The first gap of a non-separable two-dimensional optical lattice, without searching the zone

An atom in the infinite continuum has H = −(∂x² + ∂y²) + V, of period 2π in each coordinate, with

V = −C₁ − 1.5 C₂ + 0.4 C₃
C₁ = cos x
C₂ = cos y
C₃ = cos 2x cos y

All quantities are dimensionless, and Eₙ(k) is the nth Bloch level. Bound Δ = min E₂(k) − max E₁(k).

Bounds are rounded outwards (lower ones down, upper ones up). Percentages and bounds on Δ come from the printed numbers.

First compare with separable potentials. For factors in [−1, 1], a product falls short of 1 by at most the sum of their shortfalls, and is at most the mean of their squares. Both bounds are exact at the origin:

−1 + cos 2x + cos y ≤ C₃ ≤ 1/2 + (1/4) cos 4x + (1/4) cos 2y
V ≥ V₋ = −0.4 − cos x + 0.4 cos 2x − 1.1 cos y
V ≤ V₊ = 0.2 − cos x + 0.1 cos 4x − 1.5 cos y + 0.1 cos 2y

Their bands are sums of one-dimensional bands, whose edges are periodic or antiperiodic levels. Leaving out the constants:

axis | V₋: band 1 starts above | V₋: band 2 starts above | V₊: band 1 ends below
x | −0.329 | 0.473 | −0.347
y | −0.441 | 0.609 | −0.670

So E₁ ≤ 0.2 − 0.347 − 0.67 = −0.817 and, exciting along x, E₂ ≥ −0.4 + 0.473 − 0.441 = −0.368. That proves Δ ≥ 0.449.

Next put walls at x, y = ±π. Every Bloch state is allowed by free (Neumann) walls, and every state within hard (Dirichlet) walls obeys any Bloch condition. So at all k, E₂ is at least the second free level N₂, and E₁ at most the first hard level D₁. The box's states separate by parity. Term by term V ≥ −(1×1 + 1.5×1 + 0.4×1) = −2.9, and subdividing the cell proves V ≥ v = −2.22.

The factor cosⁿ(x/2) vanishes on the walls, and has ⟨−∂x²⟩ = n²/(8n − 4) and ⟨cos hx⟩ = n!²/[(n − h)!(n + h)!]. The product with n = 2 and 3 has kinetic energy 1/3 + 9/20, and ⟨C₁⟩ = 2/3, ⟨C₂⟩ = 3/4 and ⟨C₃⟩ = 1/8. So D₁ ≤ −0.958, which with the bound from V₋ gives Δ ≥ 0.59.

N₂ is the least of the second all-even free level and the other parities' lowest ones. To see how one is bounded, take the lowest that is odd only in x.

function | kinetic energy t | mean square
f₁ = sin(x/2) | 0.25 | 1/2
f₂ = sin(x/2) cos y | 1.25 | 1/4
f₃ = sin(3x/2) | 2.25 | 1/2
f₄ = sin(3x/2) cos y | 3.25 | 1/4
f₅ = sin(x/2) cos 2y | 4.25 | 1/4
f₆ = sin(5x/2) | 6.25 | 1/2
f₇ = sin(3x/2) cos 2y | 6.25 | 1/4
f₈ = sin(5x/2) cos y | 7.25 | 1/4
f₉ = sin(5x/2) cos 2y | 10.25 | 1/4

C₁f₁ = −(1/2) f₁ + (1/2) f₃
C₂f₁ = f₂
C₃f₁ = −(1/2) f₄ + (1/2) f₈
Vf₁ = 0.5 f₁ − 1.5 f₂ − 0.5 f₃ − 0.2 f₄ + 0.2 f₈
C₁f₂ = −(1/2) f₂ + (1/2) f₄
C₂f₂ = (1/2) f₁ + (1/2) f₅
C₃f₂ = −(1/4) f₃ + (1/4) f₆ − (1/4) f₇ + (1/4) f₉
Vf₂ = −0.75 f₁ + 0.5 f₂ − 0.1 f₃ − 0.5 f₄ − 0.75 f₅ + 0.1 f₆ − 0.1 f₇ + 0.1 f₉

Orthogonal to f₁ and f₂, H ≥ t + v ≥ 2.25 − 2.22 = 0.03. So E = −0.54 is a lower bound if the Schur complement of H − E on f₁ and f₂ is nonnegative. Each other function lowers that by at most the product of its couplings over t + v − E, which leaves 1/2 × [[a, b], [b, c]], with
a = 1.29 − 0.25/0.57 − 0.02/1.57 − 0.02/5.57 ≥ 0.835
c = 1.145 − 0.01/0.57 − 0.125/1.57 − 0.28125/2.57 − 0.015/4.57 − 0.005/8.57 ≥ 0.934
|b| = |−0.75 − 0.05/0.57 − 0.05/1.57| ≤ 0.87
As a > 0 and ac ≥ b², this level is at least −0.54. That is no better than the −0.368 from V₋.

In large bases of sines and cosines, Ritz's method and a Schur complement, with V ≥ −2.22 on the omitted functions, give:

walls | first function | its energy | lowest level | second level
free | 1 | 0 | [−1.050, −1.049] | [0.653, 0.654]
free | sin(y/2) | 1 | [0.247, 0.248] | –
free | sin(x/2) | 0.75 | [−0.19696, −0.19695] | –
free | sin(x/2) sin(y/2) | 1.75 | [1.216, 1.217] | –
hard | cos(x/2) cos(y/2) | −0.75 | [−0.99846, −0.99845] | –

So N₂ ≥ −0.19696, from the sin(x/2) level, D₁ ≤ −0.99845, and Δ ≥ 0.80149. Conversely, E₂ ≤ −0.19695 at k = (1/2, 0) and E₁ ≥ −0.99846 at (1/2, 1/2), so Δ ≤ 0.80151. Reflected in the walls, a box's states are Bloch states, and here the walls lose nothing within the precision. Smaller bases, with at least one function for each level, fall short of that upper bound on Δ as follows.

kinetic energy up to | free functions | N₂ ≥ | D₁ ≤ | Δ ≥ | relative shortfall | time
1 | 6 | −1.51 | −0.74 | −0.77 | 196% | 16 ms
2.5 | 13 | −0.44 | −0.98 | 0.54 | 33% | 32 ms
5 | 22 | −0.203 | −0.992 | 0.789 | 1.6% | 16 ms
10 | 39 | −0.19704 | −0.99829 | 0.80125 | 0.032% | 21 ms
20 | 71 | −0.19696 | −0.99845 | 0.80149 | 0.0025% | 13 ms

Moving one pair of walls to 0 and 2π gives N₂ ≥ −1.013 and D₁ ≤ −0.186 for x; N₂ ≥ −1.036 and D₁ ≤ 0.279 for y. Each of these fails to separate the bands.